Two electrons in a harmonic trap with a barrier, in one dimension

Two electrons (ħ = m = 1) move in the continuum on the whole line, in the potential v(x) = 0.5x² + 5 exp(−(x − 1)²). They have the softened Coulomb repulsion w(r) = 1/√(r² + 0.25). E is the lowest singlet, and E′ the lowest triplet.

Bounds, including those on v, orbital energies and Onsager's cost, are rounded outwards (lower ones down, upper ones up). Gaps and the percentage recovered come from the printed numbers.

Cutting the line at ±5 with Neumann conditions can only lower E, and v ≥ 12.500 outside. With one or two electrons out there, their repulsion dropped and the rest bounded as below, the energy is at least 1.380 + 12.500 = 13.880 or 2 × 12.500 = 25.000. So a lower bound for |x| < 5 holds on the whole line, up to 13.880.

Inside the cuts, orbitals 1 to 5 have energies of at least 1.380, 2.996, 4.440, 4.645, 5.821. Dropping w gives E ≥ 2 × 1.380 = 2.760.

Onsager: w is positive definite, so the two electrons with countercharges 0.9 and 0.8 at −1.25 and −0.5 have energy ≥ 0, self-terms included. In place of their repulsion, v gains 0.9w(|x + 1.25|) + 0.8w(|x + 0.5|), at a cost of ½(2 + 0.9² + 0.8²)w(0) + 0.72w(0.75) ≤ 4.249. The new levels inside the cuts give E ≥ 2 × 3.742 − 4.249 = 3.235, recovering 37% of w's effect (about 1.30).

A preliminary trial state gives E ≤ 4.07. Bazley's inequality w ≥ P[P(w + c)⁻¹P]⁻¹P − c holds for any projection P and shift c > 0. If P keeps the orbital products with energy under the cutoff 4.07 + c, all others stay at or above 4.07, and a finite matrix gives the bound. For the orbitals (1,1) alone, ⟨w⟩ ≈ 1.361 would become 1/0.3591 − 1.5 ≈ 1.285 at c = 1.5. The cutoff 5.57 keeps (1,1) and (1,2), where 1/(w + 1.5) ≈ [[0.359, −0.008], [−0.008, 0.365]]. From unrounded entries and orbital energies, H becomes [[4.046, 0.061], [0.061, 5.619]], which gives 4.043. The best trial state's main configurations in the first eight orbitals have these uncertified weights.
orbitals | energy | in that matrix's lowest state | in the best trial state
(1,1) | 2 × 1.380 = 2.760 | 0.9985 | 0.9803
(2,2) | 2 × 2.996 = 5.992 | left out | 0.0081
(1,3) | 1.380 + 4.440 = 5.820 | left out | 0.0066
(1,4) | 1.380 + 4.645 = 6.025 | left out | 0.0019
(1,2) | 1.380 + 2.996 = 4.376 | 0.0015 | 0.0017
(2,5) | 2.996 + 5.821 = 8.817 | left out | 0.0003
(1,5) | 1.380 + 5.821 = 7.201 | left out | 0.0002
all others | – | under 0.0005 | 0.0009

Rayleigh–Ritz with walls at ±5 gives upper bounds, and gaps are relative to w's effect, 1.30.
c | cutoff | Neumann states | lower | upper | gap | time
1.5 | 5.57 | 2 | 4.043 | 4.120 | 5.9% | 50 ms
3 | 7.07 | 5 | 4.058 | 4.072 | 1.1% | 40 ms
7 | 11.07 | 21 | 4.0629 | 4.0654 | 0.19% | 50 ms
15 | 19.07 | 78 | 4.06363 | 4.06393 | 0.023% | 60 ms
30 | 34.07 | 208 | 4.063711 | 4.063739 | 0.0022% | 0.098 s
So 4.063711 ≤ E ≤ 4.063739. The trial state has ⟨w⟩ ≈ 1.24 and largest natural occupations 1.981, 0.018, 0.001, under 0.001.

The same method encloses the other state.
state | bound without w (inside the cuts) | main orbitals and weight | lower | upper | minus E
lowest triplet | 4.376 | (1,2), 99% | 5.171836 | 5.171852 | [1.108097, 1.108141]

Other repulsions give:
w | E | E′ − E
0.1/√(r² + 0.25) | [2.89563, 2.89564] | [1.56228, 1.56230]
0.25/√(r² + 0.25) | [3.09703, 3.09704] | [1.48276, 1.48278]
0.5/√(r² + 0.25) | [3.42703, 3.42705] | [1.35330, 1.35334]
1.5/√(r² + 0.25) | [4.66524, 4.66528] | [0.88532, 0.88539]